Choosing moments to bound the energy of a C₁₁H₁₁ non-Kekulé triradical with one hexagon in the Hubbard model

The molecule is C₁₁H₁₁, with the SMILES [CH2]C(=C)c1cc([CH2])cc([CH2])c1. Its 11 carbons, numbered in that order, have one π orbital each, and the 11 bonds are 1–2–3, 4–5–6–7, 8–9–10, 2–4, 4–11, 6–8 and 9–11. The Hamiltonian is H = −t Σ hᵢⱼ + U Σ nᵢ↑nᵢ↓, where hᵢⱼ = Σσ (c†ᵢσ cⱼσ + h.c.) hops along a bond. Here t = 1 and U = 1, so energies are in units of t.

E₀ is the lowest energy of this finite lattice model with 11 π electrons. Which of 11 families of constraints raise a lower bound on it most?

Bounds are rounded outwards (lower ones down, upper ones up), and in the table of candidates, shares between 1.5% and 2% are rounded down. Unless stated otherwise, gaps and percentages come from the printed numbers.

The Hückel levels are ±2.288, ±1.732, ±1.414, ±0.874 and 0 (three times), so 11 free electrons leave an open shell, with three in the three orbitals at 0, at a total of −12.62. With the interaction, the best determinant found gives E₀ ≤ −10.2744, and a Lanczos vector of spin 1/2 over 213,444 determinants gives E₀ ≤ −10.4149. Their difference, 0.1405, serves as the correlation energy.

A ground state chosen with total Sᶻ = ½ makes the matrix ⟨A†B⟩ positive semidefinite for A, B in any list of operators, and has ⟨A†(Σnᵢ − 11)⟩ = ⟨A†(Sᶻ − ½)⟩ = 0, so the least ⟨H⟩ under these conditions is a lower bound. The first list has 1, cᵢσ, nᵢ, nᵢ↑nᵢ↓, cᵢ↑cᵢ↓, the spins Sᵢ and their adjoints. Averaging over particle–hole conjugation and the four permutations of the atoms that preserve H leaves 234 unknown moments, and the bound is −12.6171, which up to rounding is no better than dropping the interaction. No state has the optimal moments found. They make atom 2 empty, single and double with probabilities p₀ = 0.000, p₁ = 1.000 and p₂ = 0.000, for which Cauchy–Schwarz limits √(⟨h₁₂⟩² + ⟨h₂₃⟩² + ⟨h₂₄⟩²) to √(8p₁)(√p₀ + √p₂) = 0.00, yet they have √(1.325² + 1.325² + 0.693²) = 2.00.

At atom 2 the equations of motion are
  [c₂↑, H] = −c₁↑ − c₃↑ − c₄↑ + n₂↓c₂↑,
  [n₂↓c₂↑, H] = n₂↓c₂↑ − (n₂↓c₁↑ − S⁻₂c₁↓ + c†₁↓c₂↑c₂↓) − (n₂↓c₃↑ − S⁻₂c₃↓ + c†₃↓c₂↑c₂↓) − (n₂↓c₄↑ − S⁻₂c₄↓ + c†₄↓c₂↑c₂↓).
They suggest some of these 11 candidates, each taken together with adjoints, spin-rotated images and i ↔ j:
- Hubbard operators: nᵢ↓cᵢ↑ on the 11 atoms
- hops: Σσ c†ᵢσ cⱼσ on the 11 bonds
- triplet pairs: cᵢ↑cⱼ↑ on the 11 bonds
- spin-dressed electrons: Sᶻᵢcⱼ↑ + S⁻ᵢcⱼ↓ on the 11 bonds
- charge-dressed electrons: nᵢcⱼ↑ on the 11 bonds
- electron triples: cᵢ↑cᵢ↓cⱼ↑ on the 11 bonds
- exchange operators: Sᵢ·Sⱼ on the 11 bonds
- distant spin dressings: Sᶻᵢcₖ↑ + S⁻ᵢcₖ↓ on the 15 pairs i, k two bonds apart
- distant pair dressings: c†ₖ↓cᵢ↑cᵢ↓ on the 15 pairs i, k two bonds apart
- two-site density matrices: ρ ⪰ 0 on the 11 bonds
- three-site density matrices: ρ ⪰ 0 on the 15 connected triples

Each round tries every candidate left. The table gives the share of the remaining gap that it closes, and the best is kept. A row ends when its family is kept. We stop after six rounds. Figures for sets whose bounds aren't printed use unrounded values.

candidate | round 1 | round 2 | round 3 | round 4 | round 5 | round 6
Hubbard operators | 84%
hops | 38% | 0% | <0.1% | 0.1% | 1% | 0.3%
triplet pairs | 0% | 0% | 0% | 0% | 0% | 0%
spin-dressed electrons | 0% | 65%
charge-dressed electrons | 53% | 10% | 14% | 9%
electron triples | 0% | 0% | 0% | 0% | 0.3% | 0.1%
exchange operators | 0% | 0% | 0% | 0% | 0% | 0%
distant spin dressings | 0% | 60% | 49%
distant pair dressings | 1% | 14% | 1.9% | 5% | 8% | 8%
two-site density matrices | 30% | 0% | 0.2% | 0.2% | 0.3% | 0%
three-site density matrices | 58% | 29% | 31% | 7% | 13%

round | added | moments | largest block | seconds for the kept set | E₀ ≥ | gap/correlation energy
1 | Hubbard operators | 314 | 14 | 0.2 | −10.7739 | 256%
2 | spin-dressed electrons | 594 | 26 | 0.7 | −10.5389 | 88%
3 | distant spin dressings | 1241 | 41 | 2.7 | −10.4781 | 45%
4 | charge-dressed electrons | 1834 | 53 | 7.8 | −10.4727 | 41%
5 | three-site density matrices | 2269 | 53 | 14 | −10.4651 | 36%
6 | distant pair dressings | 3234 | 68 | 28 | −10.4613 | 33%

The spin-dressed electrons work together with the Hubbard operators: they raise the bound by under 0.001 in round 1, but by 0.2350 in round 2. Once the Hubbard operators are in, the gain from three-site density matrices falls from 1.269 to 0.104. Leaving one family out of the final set multiplies its gap by 2.6 (Hubbard operators), 1.92 (spin-dressed electrons), 1.43 (distant spin dressings), 1.17 (charge-dressed electrons), 1.15 (three-site density matrices) and 1.08 (distant pair dressings).

Here are some uncertified moments of the optima found, beside the symmetry-averaged trial state's. Spin correlations are left out where the energy needn't fix them yet.

moment | round 1 | round 2 | round 6 | trial state
⟨n₁↑n₁↓⟩ | 0.101 | 0.128 | 0.142 | 0.142
⟨n₂↑n₂↓⟩ | 0.212 | 0.214 | 0.218 | 0.219
⟨n₄↑n₄↓⟩ | 0.205 | 0.214 | 0.218 | 0.221
⟨n₅↑n₅↓⟩ | 0.154 | 0.180 | 0.186 | 0.199
⟨n₆↑n₆↓⟩ | 0.213 | 0.217 | 0.220 | 0.223
⟨h₁₂⟩ | 1.300 | 1.282 | 1.290 | 1.293
⟨h₂₄⟩ | 0.704 | 0.743 | 0.711 | 0.701
⟨h₄₅⟩ | 1.237 | 1.231 | 1.239 | 1.242
⟨h₅₆⟩ | 1.019 | 1.042 | 1.041 | 1.047
⟨h₆₇⟩ | 1.234 | 1.189 | 1.181 | 1.177
⟨S₁·S₂⟩ | – | −0.230 | −0.216 | −0.216
⟨S₂·S₄⟩ | – | −0.069 | −0.058 | −0.055
⟨S₄·S₅⟩ | – | −0.191 | −0.187 | −0.184
⟨S₅·S₆⟩ | – | −0.138 | −0.130 | −0.130

The mean occupations per one-electron orbital, each rounded on its own, are:

level | round 1 | round 2 | round 6 | trial state
−2.288 | 1.995 | 1.990 | 1.990 | 1.991
−1.732 | 1.990 | 1.985 | 1.986 | 1.987
−1.414 | 1.985 | 1.984 | 1.985 | 1.984
−0.874 | 1.962 | 1.970 | 1.966 | 1.967
0.000 | 1.000 | 1.000 | 1.000 | 1.000
0.874 | 0.038 | 0.030 | 0.034 | 0.033
1.414 | 0.015 | 0.016 | 0.015 | 0.016
1.732 | 0.010 | 0.015 | 0.013 | 0.013
2.288 | 0.005 | 0.010 | 0.010 | 0.009

With the multipliers checked in interval arithmetic, the families kept give −10.4613 ≤ E₀ ≤ −10.4149. For other values of U, here is the bracket with the first list and Hubbard operators, and the share of it that one more family closes.

U | 2 | 4 | 8 | 16
E₀ ≤ | −8.587 | −5.957 | −3.414 | −1.779
E₀ ≥ | −9.261 | −7.045 | −4.561 | −2.566
hops | 0% | 0% | 0% | 0.3%
triplet pairs | 0% | 0% | 0% | 0%
spin-dressed electrons | 62% | 58% | 59% | 62%
charge-dressed electrons | 14% | 17% | 18% | 16%
electron triples | 0% | 0% | 0% | 0%
exchange operators | 0% | 0% | 0% | 0%
distant spin dressings | 48% | 31% | 18% | 9%
distant pair dressings | 6% | 2% | 0.4% | 0.1%
two-site density matrices | 0% | 0% | <0.1% | 1%
three-site density matrices | 24% | 23% | 28% | 34%